Blume–Emery–Griffiths model on the two-sublattice honeycomb lattice, with J₁, K₁, h and D

The infinite two-sublattice honeycomb lattice consists of the integer points (x, y) with x − y ≡ 1 (type A) or 2 (type B) mod 3, with metric R² = x² + xy + y². Each site has a spin S = 0 or ±1, and H = Σ J SᵢSⱼ + Σ K Sᵢ²Sⱼ² + Σ D Sᵢ² − Σ h Sᵢ, counting each pair once, with couplings labelled by symmetry class.

class | R² | example | pairs per site
1 | 1 | (1,0) to (0,1), A–B | 3/2

Bound the ground-state energy per site, E₀, for (J₁, K₁, h, D) = (−5, 4, 1, 5), (−2, 1, 1, 2), (2, 1, 5, 1) and (3, −2, 2, 1).

With spatial averages M = ⟨S⟩, Q = ⟨S²⟩, C = ⟨SᵢSⱼ⟩ and X = ⟨Sᵢ²Sⱼ²⟩, the energy per site is E = (3/2)J₁C₁ + (3/2)K₁X₁ − (1/2)hM_A − (1/2)hM_B + (1/2)DQ_A + (1/2)DQ_B. An inequality that holds in every state of a small cluster can be averaged over all the cluster's symmetry images. That makes it a linear constraint on these moments in any configuration, periodic or not. Below, a, b, c, … are the values on a cluster's sites, in order, and brackets give the classes of their pairs. Each step adds a constraint that the last optimum violates, and minimizes E again. The steps were picked from a wider search, with the final certificate known.

For (−5, 4, 1, 5), E = −(1/2)M_A − (1/2)M_B + (5/2)Q_A + (5/2)Q_B − (15/2)C₁ + 6X₁. Term by term, E ≥ −17/2 at the moments (M_A, M_B, Q_A, Q_B, C₁, X₁) = (1, 1, 0, 0, 1, 0).
On the site a (1,0) [type A], the integer N = a has ⟨N⟩ = M_A and ⟨N²⟩ = Q_A, so N(N−1) ≥ 0 gives L₁ = −M_A + Q_A ≥ 0. It was −1 at the last optimum; now linear programming gives E ≥ −8 at (0, 1, 0, 0, 1, 0).
On (0,1) [type B], (a)(a−1) ≥ 0 gives L₂ = −M_B + Q_B ≥ 0. It was −1; now E ≥ −15/2 at (0, 0, 0, 0, 1, 0).
On (1,0), (0,1) [types AB; in class 1], (a−b)(a−b+1) ≥ 0 gives L₃ = M_A − M_B + Q_A + Q_B − 2C₁ ≥ 0. It was −2; now E ≥ −6 at (1/2, −1, 1/2, 0, 1, 0).
On the sites of L₂, (a)(a+1) ≥ 0 gives L₄ = M_B + Q_B ≥ 0. It was −1; now E ≥ −11/2 at (1, 0, 1, 0, 1, 0).
On the sites of L₃, (a−b)(a−b−1) ≥ 0 gives L₅ = −M_A + M_B + Q_A + Q_B − 2C₁ ≥ 0. It was −2; now E ≥ −7/2 at (1, 1, 1, 1, 1, 0).
On the sites of L₃, −ab + a²b² ≥ 0 in all 3² states, so L₆ = −C₁ + X₁ ≥ 0. It was −1; now E ≥ 0 at (0, 0, 0, 0, 0, 0).
The certificate is E = (5/4)L₁ + (3/4)L₃ + (1/4)L₄ + 6L₆ + (1/2)Q_A + (3/2)Q_B, in which no term is negative. From above, a search of periodic cells suggests S = 0 everywhere. Per cell SᵢSⱼ sums to 0 over 3 pairs, which matches the optimum, so E₀ = 0.
Relative to the ordering energy (a uniformly random configuration’s energy minus this one’s), 6, the gap went 142%, 133%, 125%, 100%, 92%, 58%, 0, and dropping one constraint reopens it to 4.2% (L₃) or 58% (L₆). Dropping just L₁ or L₄ costs nothing. For general couplings the multipliers are (2h − 3J₁ − 3K₁)/4 on L₁, (−3J₁ − 3K₁)/4 on L₃, (−3J₁ − 3K₁ − 2h)/4 on L₄, 3K₁/2 on L₆, (3J₁ + 3K₁ − h + D)/2 on Q_A and (3J₁ + 3K₁ + h + D)/2 on Q_B. Varying D alone, the proof holds for D ≥ 4.

For (−2, 1, 1, 2), E = −(1/2)M_A − (1/2)M_B + Q_A + Q_B − 3C₁ + (3/2)X₁. With L₁ to L₆, E ≥ −1/2 at (1, 1, 1, 1, 1, 1).
The certificate is E + 1/2 = (1/2)L₁ + (1/2)L₂ + (1/4)L₃ + (1/4)L₅ + (3/2)L₆ + (1/2)(1 − C₁). Take S = +1 everywhere. Per cell SᵢSⱼ sums to 3 over 3 pairs, which matches the optimum, so E₀ = −1/2.
Relative to the ordering energy, 2 + 1/2 = 5/2, dropping one constraint reopens the gap to 10% (L₁), 10% (L₂), 20% (L₃), 20% (L₅) or 60% (L₆). As Q_A = 1 + (1/2)L₁ − (1/2)L₂ + (1/2)L₃ − (1 − C₁), and Q_A ≤ 1 always, any configuration within ε of E₀ has 1 − 2ε ≤ Q_A ≤ 1.

For (2, 1, 5, 1), E = −(5/2)M_A − (5/2)M_B + (1/2)Q_A + (1/2)Q_B + 3C₁ + (3/2)X₁. With L₁ to L₆, E ≥ −7 at (1, 1, 1, 1, −1, 0).
On the sites of L₃, (a+b−1)(a+b−2) ≥ 0 gives L₇ = 2 − 3M_A − 3M_B + Q_A + Q_B + 2C₁ ≥ 0. It was −4; now E ≥ −11/3 at (1, −1/3, 1, 1, −1, 0).
On the sites of L₃, (a+b)(a+b−1) ≥ 0 gives L₈ = −M_A − M_B + Q_A + Q_B + 2C₁ ≥ 0. It was −2/3; now E ≥ −3 at (1, 0, 1, 1, −1/2, 0).
On the sites of L₃, −a² − b² + a²b² ≥ −1 in all 3² states, so L₉ = 1 − Q_A − Q_B + X₁ ≥ 0. It was −1; now E ≥ −2 at (1, 0, 1, 0, 0, 0).
The certificate is E + 2 = (1/2)L₁ + (1/2)L₂ + (1/4)L₇ + (5/4)L₈ + (3/2)L₉. Take S = +1 on type A and S = 0 on type B. Per cell SᵢSⱼ sums to 0 over 3 pairs, which matches the optimum, so E₀ = −2.
Relative to the ordering energy, 4/3 + 2 = 10/3, the gap went 150%, 50%, 30%, 0, and dropping one constraint reopens it to 15% (L₇), 40% (L₈) or 30% (L₉). Dropping just L₁ or L₂ costs nothing. For general couplings the multipliers are (6K₁ + 2D − 3J₁)/4 on L₁, (6K₁ + 2D − 3J₁)/4 on L₂, (h − 3K₁ − D)/4 on L₇, (3J₁ + 3K₁ − h + D)/4 on L₈, 3K₁/2 on L₉ and 0 on (1 − M_A). Varying h alone, the proof holds for 4 ≤ h ≤ 10. Above 10 the structure is beaten by S = +1 everywhere, with moments (1, 1, 1, 1, 1, 1).

For (3, −2, 2, 1), E = −M_A − M_B + (1/2)Q_A + (1/2)Q_B + (9/2)C₁ − 3X₁. With L₁ to L₉, E ≥ −13/2 at (1, −1, 1, 1, −1, 1).
The certificate is E + 13/2 = L₈ + (1/2)(1 − Q_A) + (1/2)(1 − Q_B) + (5/2)(1 + C₁) + 3(1 − X₁). Take S = +1 on type A and S = −1 on type B. Per cell SᵢSⱼ sums to −3 over 3 pairs, which matches the optimum, so E₀ = −13/2.
Relative to the ordering energy, −2/3 + 13/2 = 35/6, dropping one constraint reopens the gap to 17% (L₈). For general couplings the multipliers are h/2 on L₈, 0 on (1 − M_A), (h − D)/2 on (1 − Q_A), (h − D)/2 on (1 − Q_B), (3J₁ − 2h)/2 on (1 + C₁) and −3K₁/2 on (1 − X₁). Varying h alone, the proof holds for 1 ≤ h ≤ 9/2.

The searches whose results were kept took 0.2 s.